Three proposed lower bounds for three attracting masses, 1, 7 and 7

In the 3D continuum (ħ = 1), three particles with masses 1, 7 and 7 have
H = p₁²/2 + p₂²/14 + p₃²/14 − 5/r₁₂ − 2/r₁₃ − 5/r₂₃.
E is the bottom of the spectrum at zero total momentum, with no exchange symmetry imposed.
Test these claims.
(a) The local energy of exp(−35r₁₂/16 − 7r₁₃/8 − 35r₂₃/4) is at least its value for a large triangle, where the 1/r terms vanish and no cosine exceeds 1: E ≥ (−175/16 − 7/4 − 175/4 − 245/32 − 175/16 − 35/8)/4.
(b) E is concave in the inverse masses and couplings, so they may be replaced by their means, 3/7 and 4. Hall and Post's bound then gives E ≥ −(9/8)·4²/(3/7).
(c) Pair 23 has at least −175/4, and particle 1, with reduced mass 14/15, is bound best when the pair is one point, so E ≥ −175/4 − (14/15)·7²/2.

Final and intermediate bounds are rounded outwards (lower ones down, upper ones up), with their coefficients rounded in the safe direction. Gaps come from the printed bounds.

1. A trial state. Any state's mean energy bounds E from above. Put r₁₂ = x + y, r₁₃ = x + z, r₂₃ = y + z, with volume r₁₂r₁₃r₂₃ dx dy dz. For the weight exp(−αx − βy − γz), let Π = αβγ. In units of 1/Π³, the overlap (the integral of 1) is 2(α + β + γ)(αβ + αγ + βγ) − 4Π, and the integral of 1/r₁₂ is 2α²β² + (α + β + γ)Π. By parts, ψ = e^(−F) has ⟨p²⟩ = ⟨∇²F⟩/2. Take ψ = exp(−r₁₂ − r₁₃/2 − 4r₂₃).
ψ² has (α, β, γ) = (3, 10, 9), Π = 270 and overlap 2·22·147 − 4·270 = 5388. 1/r₁₂ gives 2·30² + 5940 = 7740, 1/r₁₃ gives 2·27² + 5940 = 7398 and 1/r₂₃ gives 2·90² + 5940 = 22140.
Then p₁² gives 7740 + (1/2)·7398 = 11439, p₂² gives 7740 + 4·22140 = 96300 and p₃² gives (1/2)·7398 + 4·22140 = 92259. The kinetic energy is (1/2)·11439 + (1/14)·96300 + (1/14)·92259 = 19188 and the net attraction is 5·7740 + 2·7398 + 5·22140 = 164196.
Multiplying the exponents by λ gives ⟨H⟩ ≤ 3.5613λ² − 30.474λ. At λ ≈ 4.278, E ≤ −30.474²/(4·3.5613) ≤ −65.19.

2. A bound that holds. Each of these momenta is conjugate to its pair's separation, and is squared using p₁ + p₂ + p₃ = 0:
k₁₂ = 0.95p₁ − p₂/20, k₁₂² = 0.95p₁² + p₂²/20 − 0.0475p₃²
k₁₃ = 0.9p₁ − p₃/10, k₁₃² = 0.9p₁² − 0.09p₂² + p₃²/10
k₂₃ = 0.47p₂ − 0.53p₃, k₂₃² = −0.2491p₁² + 0.47p₂² + 0.53p₃²
The kinetic energy is at least 0.407k₁₂² + 0.164k₁₃² + 0.14k₂₃², term by term:
p₁²: 0.95·0.407 + 0.9·0.164 − 0.2491·0.14 ≤ 1/2
p₂²: 0.05·0.407 − 0.09·0.164 + 0.47·0.14 ≤ 1/14
p₃²: −0.0475·0.407 + 0.1·0.164 + 0.53·0.14 ≤ 1/14
As ak² − g/r ≥ −g²/(4a), E ≥ −(25/0.407 + 4/0.164 + 25/0.14)/4 ≥ −66.10.

3. The claims.
(a) comes to −19.86 (rounded down), and is false: the trial state lies at least 45.33 below it. Those exponents are half the cusp values, so −5/(2r₁₂) − 1/r₁₃ − 5/(2r₂₃) is left over and the local energy has no lower bound.
(b) comes to −42, and is false: the trial state lies at least 23.19 below it. Concavity runs the other way: the symmetric system is the mean of the six relabellings of this one, so its energy is at least E.
(c) comes to −66.62 (rounded down), and is sound. In Jacobi coordinates the kinetic energy has no cross term, and at fixed r₂₃ the outer part can be shared as 5 : 2 between two atoms.

Result: −66.10 ≤ E ≤ −65.19. Relative to the trial state's total binding, 65.19, the gaps are 1.4% (shared kinetic energy) and 2.2% (claim (c)).